Rydberg blockade on a 28-site patch of the honeycomb lattice, at detuning Δ = 2

28 atoms sit on a triangular grid of spacing 1 (dots are empty):
 .   .   .   1   .   .   .
   .   2   .   3   4   .
 .   .   5   6   .   7   .
   8   9   .  10  11   .
12   .  13  14   .  15  16
  17  18   .  19  20   .
21   .  22  23   .  24  25
   .  26   .  27  28   .
A radius of 1.3 blockades 33 pairs. No such pair may be doubly excited. In units of half the Rabi frequency, H = −Σ σˣᵢ − Δk on the allowed configurations, where k counts excited atoms and Δ = 2. Bound the lowest energy E₀.

Bounds, including those on Hψ/ψ, ⟨k⟩ and the cliques' levels, are rounded outwards (lower ones down, upper ones up). Widths come from the printed bounds.

Keeping the blockade only inside the cliques {1,3}, {2,5}, {4,7}, {6,10}, {8,12}, {9}, {11}, {13,18}, {14}, {15,16}, {17,21}, {19,20}, {22,26}, {23}, {24,25}, {27,28} enlarges the space, which can only lower the energy. Each clique is then a superatom whose drive grows as √size, with lowest level −(2 + √(4 + 4×2))/2 > −2.733 and −(2 + √(4 + 4×1))/2 > −2.415, so E₀ ≥ −12×2.733 − 4×2.415 = −42.456.

Off-diagonal elements are ≤ 0, so E₀ ≥ min Hψ/ψ for any ψ > 0 (Barta). The N(k) configurations with k excitations leave at most F(k) atoms free to be excited. Take ψ = 1.52ᵏ. Then Hψ/ψ (last column) is lowest for an excited set that leaves the most free:
k | N | F | −k/1.52 − 2k − 1.52F ≥
0 | 1 | 28 | −42.56
1 | 28 | 26 | −42.18
2 | 345 | 24 | −41.8
3 | 2472 | 22 | −41.42
4 | 11,471 | 20 | −41.04
5 | 36,348 | 18 | −40.65
6 | 80,840 | 17 | −41.79
7 | 127,805 | 15 | −41.41
8 | 143,985 | 13 | −41.03
9 | 114,953 | 11 | −40.65
10 | 64,275 | 9 | −40.26
11 | 24,834 | 8 | −41.4
12 | 6624 | 6 | −41.02
13 | 1269 | 4 | −40.64
14 | 186 | 3 | −41.78
15 | 19 | 1 | −41.39
16 | 1 | 0 | −42.53
So this ψ gives E₀ ≥ −42.56. From above, ψ = 3.5ᵏ weights the rows by N×12.25ᵏ, mostly k = 11 (1.8%), k = 12 (6.0%), k = 13 (14.1%), k = 14 (25.4%), k = 15 (31.7%) and k = 16 (20.5%). The unrounded weights give ⟨k⟩ ≥ 14.390, so E₀ ≤ −(2 + 2/3.5)⟨k⟩ ≤ −37.00.

Now let ψ be any function of k. Barta gives E₀ ≥ −41.11 if every ratio r(k) = ψ(k+1)/ψ(k) has F(k)r(k) ≤ 41.11 − 2k − k/r(k−1). Rounding each down:
  r(0) = 41.11/28 → 1.468
  r(1) = (41.11 − 2 − 1/1.468)/26 → 1.478
  r(2) = (41.11 − 4 − 2/1.478)/24 → 1.489
  r(3) = (41.11 − 6 − 3/1.489)/22 → 1.504
  then 1.522, 1.545, 1.483, 1.492, 1.519, 1.562, 1.634, 1.547, 1.558, 1.691, 1.61, 1.793
and finally 41.11 − 32 − 16/1.793 ≈ 0.19 ≥ 0. This is a tridiagonal eigenproblem with squared off-diagonals (k+1)F(k) = 28, 52, 72, 88, 100, 108, 119, 120, 117, 110, 99, 96, 78, 56, 45, 16. Rayleigh's upper bound replaces F(k) by its mean (k+1)N(k+1)/N(k), giving 28, 49.3, 64.5, 74.2, 79.2, 80.1, 77.5, 72.1, 64.7, 55.9, 46.8, 38.4, 32.4, 28.7, 23.0, 13.5.

Or each excited atom brings its own factor:
atoms | neighbours | factor | true occupation ≈
1, 21, 25 | 1: {3} | 1.96 | 0.85
2, 16, 26 | 2: {5} | 1.96 | 0.85
4, 12, 28 | 4: {3,7} | 1.96 | 0.85
7, 8, 27 | 7: {4,11} | 0.74 | 0.003
3, 17, 24 | 3: {1,4,6} | 0.74 | 0.0001
5, 15, 22 | 5: {2,6,9} | 0.74 | 0.0001
6, 18, 20 | 6: {3,5,10} | 1.96 | 0.85
9, 11, 23 | 9: {5,8,13} | 1.96 | 0.84
10, 13, 19 | 10: {6,11,14} | 0.74 | 0.0001
14 | 14: {10,13,19} | 1.96 | 0.85
Of the 615,456 configurations, none is worse than the first of these three:
  none excited, all free: −16×1.96 − 12×0.74 ≥ −40.240
  {3,5,7,8,10,13,15,17,19,22,24,27} excited, none free: −24 − 12/0.74 ≥ −40.217
  {1,2,4,6,9,11,12,14,16,18,20,21,23,25,26,28} excited, none free: −32 − 16/1.96 ≥ −40.164
So E₀ ≥ −40.240, against −42.56 with one factor.

Barta's and Rayleigh's bounds, each optimized separately, with parameters counted after symmetry and widths relative to the 6.658 that driving provably gains below −32:
  ψ(k), from the two tridiagonal eigenvalues (16 parameters): [−41.1041, −37.0262], 61%
  a factor per excited atom (10 parameters, 3 s): [−40.1830, −38.6566], 23%
  × a function of k (25 parameters, 9 s): [−39.4597, −38.6567], 12%
  × a factor per free atom (33 parameters, 27 s): [−38.6848, −38.6580], 0.40%
  eigenvector (all 615,456 configurations, 4 s): [−38.6581, −38.6580]

Eigenvectors also give E₀ ≥ −35.307 at Δ = 1.75 and −42.1037 at 2.25. By concavity in Δ, the ground state's ⟨k⟩ lies between 4(38.658 − 35.307) = 13.404 and 4(42.1037 − 38.658) = 13.7828.